Stability against breakup of d K⁺ K⁻ π⁻

Four point charges move in continuous three-dimensional space, with H = Σ pᵢ²/2mᵢ + Σᵢ<ⱼ qᵢqⱼ/rᵢⱼ and ħ = 1. Particles 1 to 4 are d, K⁺, K⁻, π⁻, with charges +1, +1, −1, −1 and masses 17.75, 4.672, 4.672, 1.321 in muon masses, so that energies are in muonic hartree. Only Coulomb forces act, and nothing decays. E is the bottom of the spectrum, at zero total momentum. Labels such as 13 name groups of particles. Is there a bound state, and by how much?

All bounds are rounded outwards (lower ones down, upper ones up). Percentages come from the printed numbers and, except the first trial function's, are rounded down.

By the HVZ theorem the continuum starts at the lowest breakup into two fragments. A trial energy proves binding only against lower bounds on those. A fragment with no attraction counts as 0, and a pair with attraction −g/r and ν = 1/mᵢ + 1/mⱼ has −g²/(2ν). Triples are bounded below by a verified local energy (Barta) or by their pairs. Upper bounds come from Gaussians or from their own breakups. Rounded outwards:
13 (d K⁻): g = 1, ν = 1/17.75 + 1/4.672, energy [−1.849256, −1.849255]
14 (d π⁻): g = 1, ν = 1/17.75 + 1/1.321, energy [−0.614749, −0.614748]
23 (K⁺ K⁻): g = 1, ν = 1/4.672 + 1/4.672, energy −1.168
24 (K⁺ π⁻): g = 1, ν = 1/4.672 + 1/1.321, energy [−0.514911, −0.514910]
123 (d K⁺ K⁻): [−1.852340, −1.849255], not shown to be below its pair 13
124 (d K⁺ π⁻): [−0.629965, −0.627339], at least 2.0% below its pair 14
134 (d K⁻ π⁻): [−1.852000, −1.849255], not shown to be below its pair 13
234 (K⁺ K⁻ π⁻): [−1.169600, −1.168000], not shown to be below its pair 23

The breakups are:
fragments | their charges | energy
13 + 24 | 0, 0 | [−2.364167, −2.364165]
134 + 2 | −1, +1 | [−1.852000, −1.849255]
123 + 4 | +1, −1 | [−1.852340, −1.849255]
14 + 23 | 0, 0 | [−1.782749, −1.782748]
234 + 1 | −1, +1 | [−1.169600, −1.168000]
124 + 3 | +1, −1 | [−0.629965, −0.627339]
12 + 34 | +2, −2 | 0
The lowest is 13 + 24.

A first trial function is exp(−Σ aᵢⱼrᵢⱼ²), with a₁₃ = 3.9, a₁₄ = 0.0029, a₂₃ = 0.010, a₂₄ = 0.30 and the rest zero. Its kinetic energy is (3/2)Σaν ≈ (3/2)(3.9 × 0.2704 + 0.0029 × 0.8133 + 0.010 × 0.4281 + 0.30 × 0.9710) ≈ 2.029. Each ⟨1/r⟩ is √(8/(πΩ)), where Ω is the pair's resistance in a network of conductances aᵢⱼ: Ω₁₂ = 77.84, Ω₁₃ = 0.2563, Ω₁₄ = 79.66, Ω₂₃ = 77.70, Ω₂₄ = 3.309, Ω₃₄ = 79.52. The potential energy is 0.1809 − 3.152 − 0.1788 − 0.1810 − 0.8772 + 0.1790 ≈ −4.029. The total, about −2.000, is 15% short of −2.364167.

Sums of such Gaussians, with every aᵢⱼ locally optimized as a random search adds terms, under a growing cap on their widths, give in ball arithmetic the upper bounds U. Margins are relative, and rounded down.
Gaussians | U | margin below −2.364167 | seconds
1 | −2.0025 | −15.3% | 0.2
3 | −2.2876 | −3.24% | 0.7
8 | −2.3558 | −0.354% | 2.0
20 | −2.363076 | −0.0462% | 4.2
60 | −2.363964 | −0.00859% | 7.4
200 | −2.364082 | −0.00360% | 21

The best U stays 8.3×10⁻⁵ above the fragments' upper bound, with ⟨r₃₄⟩ = 52 in the last trial state. So no binding is found, though these bounds don't exclude it. A separate splitting of H into triples gives E ≥ −2.5308, so the binding energy is at most 0.167.